A particle in a wavy disc with the harmonics 1, 4 and 5

A hard wall follows (1.5ρ cos t, ρ sin t), with ρ = 1 + 0.15 cos t − 0.05 cos 4t + 0.05 cos 5t. Bound the lowest eigenvalue λ of the continuum −∇² inside.

Bounds, including those on the sums u and v, are rounded outwards (lower ones down, upper ones up). Percentages come from the printed bounds.

The area is 1.520625π, so Faber–Krahn gives λ ≥ 3.803. In polar coordinates, these two sums solve −∇²ψ = k²ψ exactly, for k = 2 and 2.08:

u = J₀(2r) + 0.36 J₁(2r) cos θ + 0.72 J₂(2r) cos 2θ − 0.1 J₃(2r) cos 3θ − 0.79 J₄(2r) cos 4θ + 2.8 J₅(2r) cos 5θ
v = J₀(2.08r) + 0.45 J₁(2.08r) cos θ + 0.69 J₂(2.08r) cos 2θ + 0.03 J₃(2.08r) cos 3θ − 0.83 J₄(2.08r) cos 4θ + 2.3 J₅(2.08r) cos 5θ

Along the part of the wall that symmetry doesn't repeat, with each term rounded to four decimals and left out if that gives zero:

t | r, θ | u on the wall | v on the wall
0° | 1.725, 0.0° | −0.3727 + 0.0570 + 0.3345 − 0.0380 − 0.1555 + 0.2129 = 0.0382 | −0.3906 + 0.0452 + 0.3082 + 0.0119 − 0.1809 + 0.2036 = −0.0026
15° | 1.667, 10.1° | −0.3517 + 0.0731 + 0.3212 − 0.0314 − 0.1078 + 0.1180 = 0.0214 | −0.3755 + 0.0668 + 0.2994 + 0.0099 − 0.1259 + 0.1132 = −0.0121
30° | 1.547, 21.1° | −0.2904 + 0.1018 + 0.2598 − 0.0147 − 0.0116 − 0.0361 = 0.0088 | −0.3249 + 0.1067 + 0.2471 + 0.0047 − 0.0136 − 0.0348 = −0.0148
45° | 1.429, 33.7° | −0.2079 + 0.1169 + 0.1333 + 0.0054 + 0.0632 − 0.0960 = 0.0149 | −0.2503 + 0.1309 + 0.1289 − 0.0018 + 0.0750 − 0.0931 = −0.0104
60° | 1.289, 49.1° | −0.0862 + 0.1124 − 0.0469 + 0.0195 + 0.0619 − 0.0259 = 0.0348 | −0.1339 + 0.1318 − 0.0461 − 0.0063 + 0.0739 − 0.0253 = −0.0059
75° | 1.106, 68.1° | 0.1040 + 0.0744 − 0.2065 + 0.0150 − 0.0016 + 0.0296 = 0.0149 | 0.0556 + 0.0906 − 0.2061 − 0.0049 − 0.0019 + 0.0290 = −0.0377
90° | 0.950, 90.0° | 0.2818 − 0.2375 − 0.0223 = 0.0220 | 0.2377 − 0.2397 − 0.0270 = −0.0290
105° | 0.924, 111.9° | 0.3117 − 0.0781 − 0.1652 − 0.0096 − 0.0009 − 0.0129 = 0.0450 | 0.2687 − 0.0974 − 0.1669 + 0.0032 − 0.0010 − 0.0127 = −0.0061
120° | 1.060, 130.9° | 0.1556 − 0.1334 − 0.0390 − 0.0125 + 0.0317 + 0.0107 = 0.0131 | 0.1080 − 0.1636 − 0.0390 + 0.0041 + 0.0382 + 0.0105 = −0.0418
135° | 1.248, 146.3° | −0.0467 − 0.1491 + 0.1234 − 0.0041 + 0.0409 + 0.0532 = 0.0176 | −0.0952 − 0.1766 + 0.1217 + 0.0014 + 0.0489 + 0.0520 = −0.0478
150° | 1.306, 158.9° | −0.1026 − 0.1570 + 0.2460 + 0.0107 − 0.0068 + 0.0175 = 0.0078 | −0.1499 − 0.1833 + 0.2412 − 0.0035 − 0.0081 + 0.0170 = −0.0866
165° | 1.203, 169.9° | −0.0003 − 0.1839 + 0.2917 + 0.0172 − 0.0389 − 0.0291 = 0.0567 | −0.0492 − 0.2200 + 0.2889 − 0.0056 − 0.0467 − 0.0285 = −0.0611
180° | 1.125, 180.0° | 0.0827 − 0.1974 + 0.2914 + 0.0171 − 0.0407 − 0.0339 = 0.1192 | 0.0341 − 0.2396 + 0.2905 − 0.0056 − 0.0490 − 0.0333 = −0.0029

A fine grid with a bound on the second derivative proves u ≥ 0.0074 and v ≤ −0.0024 on the whole wall. As v(0) = 1, a nodal domain of v lies inside, so λ ≤ 2.08² = 4.3264. If u were negative somewhere inside, that nodal domain would have the level 2², and so by Faber–Krahn an area of at least 1.445π. For r ≤ 0.3, |Jₘ(x)| ≤ (x/2)ᵐ/m! gives u ≥ J₀(0.6) − 0.142 > 0. The remaining area 1.430625π is too small. So u is positive, and by Barta λ ≥ 2² = 4. Linear programs for the coefficients, which must leave a margin for the gaps in the grid, give:

highest order | lower | upper | gap/upper | time
0 | 1.94 | 6.93 | 72% | 0.2 s
1 | 2.49 | 6.41 | 61% | 0.4 s
2 | 3.69 | 4.51 | 18% | 0.4 s
4 | 3.76 | 4.50 | 16% | 0.6 s
7 | 4.09 | 4.25 | 3.8% | 0.9 s
11 | 4.143 | 4.199 | 1.3% | 1.2 s
17 | 4.152 | 4.191 | 0.93% | 1.8 s

The best lower bound, 4.152, beats Faber–Krahn by 9.2%.